Pairing of 48 active electrons in shells on a sphere's surface: quasi-spin bounds

Above one frozen level, the model keeps six levels (l=1, l=2, l=3, l=4, l=5, l=6) at ε = 0, 2, 5, 9, 14, 20 (in model units), with room for Ω = 3, 5, 7, 9, 11, 13 time-reversed pairs. All 48 electrons are paired (seniority 0). With p_j pairs in level j, and S₊ = Σ S_j₊ creating a pair in any state,
H = 4 p₂ + 10 p₃ + 18 p₄ + 28 p₅ + 40 p₆ − G S₊S₋, G = 0.2.
Bound the lowest energy E in this sector.

Bounds are rounded outwards (lower ones down, upper ones up), and the terms that go into them to the safe side. Gaps come from the printed numbers, unless stated otherwise.

The levels are quasi-spins 3/2, 5/2, 7/2, 9/2, 11/2, 13/2, with S_j₊S_j₋ = p_j(Ω_j − p_j + 1). The Fermi sea p = (3, 5, 7, 9, 0, 0) gives E ≤ 252 − 0.2·(3·1 + 5·1 + 7·1 + 9·1) = 247.2. The total quasi-spin is ≤ 24, so its Casimir gives S₊S₋ ≤ 24·25 = 600 and E ≥ 252 − 0.2·600 = 132. The state φ that attains 600 fills each level to 1/2, and has energy (1/2)·1080 − 120 ≤ 420.00.

Schur complement. The state φ draws 24 of 48 places without replacement, so its energy variance is (24·24/47)·[33120/48 − (1080/48)²] ≤ 2251.915. Orthogonal to φ the quasi-spin is ≤ 23, so S₊S₋ ≤ 23·24 and H ≥ 252 − 0.2·552 = 141.6. The lower root of (420 − E)(141.6 − E) = 2251.915 gives E ≥ 133.73.

Barta. No off-diagonal element of H is positive, so E is at least the least local energy Hψ/ψ of any ψ > 0. With the amplitude Π x_j^p_j on each placement of the 24 pairs, Hψ/ψ = Σ 2ε_j p_j − G[24 + (Σ p_j/x_j)(Σ (Ω_j − p_j) x_j)]. For x = 1, 1, 0.97, 0.77, 0.2, 0.16, the five lowest of the 18,252 fillings p and the highest are
(3, 5, 7, 0, 9, 0): 342 − 0.2·(24 + 60.217·9.41) ≥ 223.87
(3, 5, 5, 0, 11, 0): 378 − 0.2·(24 + 68.155·10.95) ≥ 223.94
(3, 5, 7, 9, 0, 0): 252 − 0.2·(24 + 26.905·4.28) ≥ 224.16
(3, 5, 6, 0, 10, 0): 360 − 0.2·(24 + 64.186·10.18) ≥ 224.51
(3, 5, 7, 1, 8, 0): 332 − 0.2·(24 + 56.5152·8.84) ≥ 227.28
(0, 0, 3, 9, 0, 12): 672 − 0.2·(24 + 89.782·14.24) ≥ 411.50
So E ≥ 223.87.

Pair vibrations (RPA). Close the lowest four levels, with 24 pairs and energy 252. Let b = S_j₋/√Ω_j above and S_j₊/√Ω_j below. Then b†b is at most the number of excitations and [b, b†] ≤ 1, so Bogoliubov's sum of squares for true bosons, if stable, still bounds H from below. Give the bosons the coupling 0.175, and bound the other 0.025 of G by the Casimir. The modes solve
3/z + 5/(z − 4) + 7/(z − 10) + 9/(z − 18) + 11/(28 − z) + 13/(40 − z) = 1/0.175.
At z = 22.433 the left side is at most 0.13374 + 0.27126 + 0.56302 + 2.03023 + 1.97593 + 0.74003 < 1/0.175, so this chemical potential is stable, and the roots below that are ≤ 0.395, 4.798, 11.395 and 22.433. Their shifts from the closed levels give the zero-point energy, so E ≥ 252 − (0.395 − 0) − (4.798 − 4) − (11.395 − 10) − (22.433 − 18) − 0.025·600 ≥ 229.97.

Cauchy–Schwarz. Here the hole ordering S₊S₋ = S₋S₊ does better. With weights w = 0.03, 0.05, 0.1, 0.23, 0.35, 0.24 of sum 1, S₋S₊ ≤ Σ S_j₋S_j₊/w_j, so H ≥ Σ f_j(p_j) with convex f_j:
f₁ = −(0.2/0.03)(p + 1)(3 − p), increments −6.67, 6.67, 20.00
f₂ = 4 p − (0.2/0.05)(p + 1)(5 − p), increments −8.00, 0, 8.00, 16.00, 24.00
f₃ = 10 p − (0.2/0.1)(p + 1)(7 − p), increments 0, 4.00, 8.00, 12.00, 16.00, 20.00, 24.00
f₄ = 18 p − (0.2/0.23)(p + 1)(9 − p), increments 11.91, 13.65, 15.39, 17.13, …, 25.83
f₅ = 28 p − (0.2/0.35)(p + 1)(11 − p), increments 22.86, 24.00, 25.14, 26.29, …, 34.29
f₆ = 40 p − (0.2/0.24)(p + 1)(13 − p), increments 30.83, 32.50, 34.17, 35.83, …, 50.83
The 24 smallest increments end at 24.00 (next: 24.09) and give p = (3, 5, 7, 7, 2, 0), so E ≥ 0 + 20 + 70 + 112.086 + 40.571 − 10.834 ≥ 231.82.

The projected BCS state (S₁₊ + 0.84 S₂₊ + 0.6 S₃₊ + 0.29 S₄₊ + 0.022 S₅₊ + 0.0089 S₆₊)²⁴|0⟩/24! has a squared norm of about 5.89×10⁻¹⁴, the t²⁴ coefficient of (1 + t)³ (1 + 0.7056 t)⁵ (1 + 0.36 t)⁷ (1 + 0.0841 t)⁹ (1 + 0.000484 t)¹¹ (1 + 0.00007921 t)¹³. It has ⟨p⟩ ≈ 2.99, 4.97, 6.91, 8.53, 0.503, 0.0995 and, from unrounded values, Σ 2ε_j⟨p_j⟩ ≤ 260.6082 and ⟨S₊S₋⟩ ≥ 80.8634, so E ≤ 260.6082 − 0.2·80.8634 ≤ 244.436. Barta's least and greatest local energies Hψ/ψ for a converged ψ > 0 (18,252 components, 0.7 s) give 244.041 ≤ E ≤ 244.042, with ⟨p⟩ ≈ 2.98, 4.96, 6.89, 8.44, 0.604, 0.117. That upper bound is a gain of 3.158 on the sea, of which this projected state misses 12%.

The column G = 0.2 gives the gap from each lower bound above to 244.042, as a share of that gain. The other two use their own gains, and retuned, unrounded bounds.
method | G = 0.05 | G = 0.2 | G = 0.8 | time
Casimir | 34693% | 3548% | 100% | <1 ms
Schur | 41069% | 3493% | 87% | <1 ms
Barta | 1639% | 639% | 13% | 90 ms
bosons | 0.88% | 446% | 58% | 0.1 s
Cauchy–Schwarz | 1621% | 387% | 33% | 0.2 s